A Jastrow factor for the transverse-field Ising model on an infinite strip of fused hexagons

Each site has a spin ½ with Pauli matrices X, Y, Z, and a string is a product of these. H is the sum of h over all shifts of the site numbers by multiples of 4. Enclose the ground-state energy per cell, e₀, for
  (a) h = 2Z₁Z₂ + Z₁Z₃ + Z₂Z₄ + Z₃Z₅ + Z₄Z₆ − 2X₁ − 2X₂ − 5X₃ − 3X₄
  (b) h = Z₁Z₂ − 2Z₁Z₃ − 2Z₂Z₄ − 3Z₃Z₅ − 3Z₄Z₆ − 2X₁ − 2X₂ − 4X₃ − 4X₄

Bounds are rounded outwards (lower ones down, upper ones up). Percentages come from the rounded numbers as printed.

(a) Call a bond broken if its ZZ term is positive, and let ψ be the product of a factor x for each broken bond. No off-diagonal element of H is positive, so the least value of Hψ/ψ is a lower bound (Barta). Flipping a spin multiplies ψ by x for each of its bonds that breaks, and by 1/x for each that heals. Divide the size of each ZZ coupling into shares for its first and second site. Then Hψ/ψ is a sum over sites of a field term, the coefficient of X times those factors, and a bond term, the shares of the broken bonds minus those of the others. Each site can be minimized separately. Take
bond | x | shares of its two sites
1–2 | 3/4 | 1, 1
1–3 | 6/7 | 1/4, 3/4
2–4 | 4/5 | 1/2, 1/2
3–5 | 6/7 | 3/4, 1/4
4–6 | 4/5 | 3/4, 1/4
Each line names a site's bonds, up to shifts, and gives its field term plus its bond term for every pattern, in binary order with 1 for broken (00, 01, 10, 11 for two bonds):
  site 1 (3–5, 1–2, 1–3), x = (6/7, 3/4, 6/7), shares (1/4, 1, 1/4): −54/49 − 3/2, −3/2 − 1, −96/49 + 1/2, −8/3 + 1, −3/2 − 1, −49/24 − 1/2, −8/3 + 1, −98/27 + 3/2; least −255/98
  site 2 (4–6, 1–2, 2–4), x = (4/5, 3/4, 4/5), shares (1/4, 1, 1/2): −24/25 − 7/4, −3/2 − 3/4, −128/75 + 1/4, −8/3 + 5/4, −3/2 − 5/4, −75/32 − 1/4, −8/3 + 3/4, −25/6 + 7/4; least −11/4
  site 3 (1–3, 3–5), x = (6/7, 6/7), shares (3/4, 3/4): −180/49 − 3/2, −5, −5, −245/36 + 3/2; least −191/36
  site 4 (2–4, 4–6), x = (4/5, 4/5), shares (1/2, 3/4): −48/25 − 5/4, −3 + 1/4, −3 − 1/4, −75/16 + 5/4; least −55/16
So e₀ ≥ −255/98 − 11/4 − 191/36 − 55/16 ≥ −14.0951.

For an upper bound, take these blocks side by side (unnormalized, with Z = 1 on ↑), repeated every four sites:
  6|↑⟩ + 5|↓⟩ on site 3, with ⟨X₃⟩ = 60/61, ⟨Z₃⟩ = 11/61
  2|↑↑↑⟩ + 3|↑↑↓⟩ + 4|↑↓↑⟩ + 2|↑↓↓⟩ + 3|↓↑↑⟩ + 3|↓↑↓⟩ + 6|↓↓↑⟩ + 2|↓↓↓⟩ on sites 4, 5 and 6, with ⟨X₄⟩ = 86/91, ⟨Z₄⟩ = ⟨Z₄Z₆⟩ = −25/91, ⟨X₅⟩ = 76/91, ⟨Z₅⟩ = −29/91, ⟨X₆⟩ = 10/13, ⟨Z₆⟩ = 3/7, ⟨Z₅Z₆⟩ = −7/13
A term's mean is the product of its parts' means in the blocks. This gives ⟨h⟩ = 2·(−7/13) + (−29/91)·(11/61) + (3/7)·(−25/91) + (11/61)·(−29/91) − 25/91 − 2·(76/91) − 2·(10/13) − 5·(60/61) − 3·(86/91) = −7992/637 ≤ −12.5463.

Hence −14.0951 ≤ e₀ ≤ −12.5463, a gap of 12% of the trial energy's depth below the spectrum's mean (at 0). A ring of 12 sites gives −12.858 (uncertified).

(b) Take
bond | x | shares of its two sites
1–2 | 7/8 | 1/2, 1/2
1–3 | 3/4 | 1/2, 3/2
2–4 | 3/4 | 1/2, 3/2
3–5 | 2/3 | 2, 1
4–6 | 2/3 | 2, 1
The site terms are
  sites 1 (3–5, 1–2, 1–3) and 2 (4–6, 1–2, 2–4), x = (2/3, 7/8, 3/4), shares (1, 1/2, 1/2): −7/8 − 2, −14/9 − 1, −8/7 − 1, −128/63, −63/32, −7/2 + 1, −18/7 + 1, −32/7 + 2; least −23/8
  sites 3 (1–3, 3–5) and 4 (2–4, 4–6), x = (3/4, 2/3), shares (3/2, 2): −2 − 7/2, −9/2 + 1/2, −32/9 − 1/2, −8 + 7/2; least −11/2
So e₀ ≥ −23/8 − 23/8 − 11/2 − 11/2 = −67/4 = −16.75.

For an upper bound, take these blocks side by side, repeated every four sites:
  |↑↑⟩ + 2|↑↓⟩ + |↓↑⟩ + 5|↓↓⟩ on sites 3 and 5, with ⟨X₃⟩ = 22/31, ⟨Z₃⟩ = −21/31, ⟨X₅⟩ = 14/31, ⟨Z₅⟩ = −27/31, ⟨Z₃Z₅⟩ = 21/31
  5|↑↑⟩ + |↑↓⟩ + 2|↓↑⟩ + |↓↓⟩ on sites 4 and 6, with ⟨X₄⟩ = 22/31, ⟨Z₄⟩ = ⟨Z₄Z₆⟩ = 21/31, ⟨X₆⟩ = 14/31, ⟨Z₆⟩ = 27/31
This gives ⟨h⟩ = (−27/31)·(27/31) − 2·(−27/31)·(−21/31) − 2·(27/31)·(21/31) − 3·(21/31) − 3·(21/31) − 2·(14/31) − 2·(14/31) − 4·(22/31) − 4·(22/31) ≤ −14.6670.

Hence −16.75 ≤ e₀ ≤ −14.6670, a gap of 14% of the trial energy's depth below the spectrum's mean (at 0). A ring of 12 sites gives −14.816.